10 repelling beads joined by 15 springs

Classical beads a to j move in a plane. Each of the springs ab, ac, ah, bc, bd, be, de, di, dj, ef, eg, fg, fh, hi, ij has the energy r²/2, and each of the 45 pairs of beads adds −ln r, r being their distance. Springs can cross. Enclose the lowest energy E₀.

Bounds are rounded outwards (lower ones down, upper ones up), the best c down, and energies in other dimensions up. Unless stated otherwise, gaps come from the printed bounds, and shares of the gap are rounded so that they add up.

For any w > 0, −ln r ≥ m(w) − wr²/2 with m = (1 + ln w)/2, and equality at w = 1/r². Giving each pair a weight w leaves Σ m(w) plus a quadratic form in the positions, with the matrix Ω = L − L(w), where L is the springs' graph Laplacian and L(w) that of the weights. So Ω ⪰ 0 proves E₀ ≥ Σ m(w).

Equal weights. The degrees are 3, 4, 2, 4, 4, 3, 2, 3, 3, 2, and det(λ − L) = λ(λ − 2)(λ − 3)(λ − 5)(λ³ − 10λ² + 28λ − 18)². Its lowest nonzero root, 0.91387, must cover the eigenvalue 10w of L(w), so w = 0.09138 (rounded down) and E₀ ≥ −31.34.

Paths. There are 15, 21, 9 pairs at graph distances D = 1, 2, 3. Try w = c/D². By Cauchy–Schwarz a pair's r² is at most D times the sum of r² along a shortest path, so it loads each spring there by c/D, shared equally among such paths. The loads, divided by c, are
ah bd be de fh hi: 1 + 4/2 + 2/3 = 3.6667
bc dj eg: 1 + 2/2 + 3/3 = 3
ab di ef: 1 + 3/2 + 1/3 = 2.8333
ac fg ij: 1 + 1/2 + 1/3 = 1.8333
Loads up to 1 keep Ω ⪰ 0, so c ≈ 0.2727. The unrounded c gives m ≈ −0.1496, −0.8428, −1.2483 and E₀ ≥ −31.18. Testing Ω directly allows c = 0.355, for −25.25.

Free weights. E is convex in the Gram matrix of the beads, so its minimum in 9 dimensions is easy to find, and its unrounded distances give the best w, here rounded down.
pairs | D | r | w | m | r in 2D
ab di ef | 1 | 1.367 | 0.535 | 0.1873 | 0.83–1.15
ac fg ij | 1 | 1.303 | 0.589 | 0.2353 | 1.10–1.16
ah fh hi | 1 | 2.067 | 0.233 | −0.2284 | 1.87–2.50
bc dj eg | 1 | 1.745 | 0.328 | −0.0574 | 1.80–1.92
bd be de | 1 | 2.029 | 0.242 | −0.2094 | 1.92–2.43
ad ae bf bi df ei | 2 | 2.951 | 0.114 | −0.5858 | 2.44–3.20
af ai fi | 2 | 3.372 | 0.0879 | −0.7158 | 3.52–3.86
bg bj cd ce dg ej | 2 | 3.638 | 0.0755 | −0.7918 | 3.58–4.22
bh dh eh | 2 | 2.166 | 0.213 | −0.2732 | 1.13–1.81
ch gh hj | 2 | 3.304 | 0.0915 | −0.6957 | 2.89–3.59
ag aj cf ci fj gi | 3 | 4.317 | 0.0536 | −0.9631 | 4.08–4.72
cg cj gj | 3 | 5.023 | 0.0396 | −1.1145 | 5.13–5.75
Ω has the diagonal 1.132, 2.061, 0.654, 2.061, 2.061, 1.132, 0.654, 1.388, 1.132, 0.654, and exact elimination finds only the positive pivots 1.13, 1.87, 0.127, 1.45, 0.174, 0.562, 0.005, 0.03, 0.01. So E₀ ≥ −22.66. Weights of 14 digits (<0.01 s) give −22.62, and with the best of 150 descents in 2D,
−22.62 ≤ E₀ ≤ −21.27.

Relative to the spring energy, which the virial theorem fixes at 22.5, the gap is 45% with equal weights, 44% with paths, 18% with the best c and 6.0% with free weights. The relaxed optimum spans 3 dimensions (numerically), with Σx² = 20.4, 20.4, 3.79 along its principal axes. The trial has Σx² = 25.8, 21.6. Of the gap, from unrounded values, 17.0% is the quadratic form Ω, and the tangents lose 83.0%, led by the rows of bh (36.5%), ab (18.2%) and ac (4.3%). The best energies found in 1D (−13.15) and in 3D (−22.61) obey the same bound.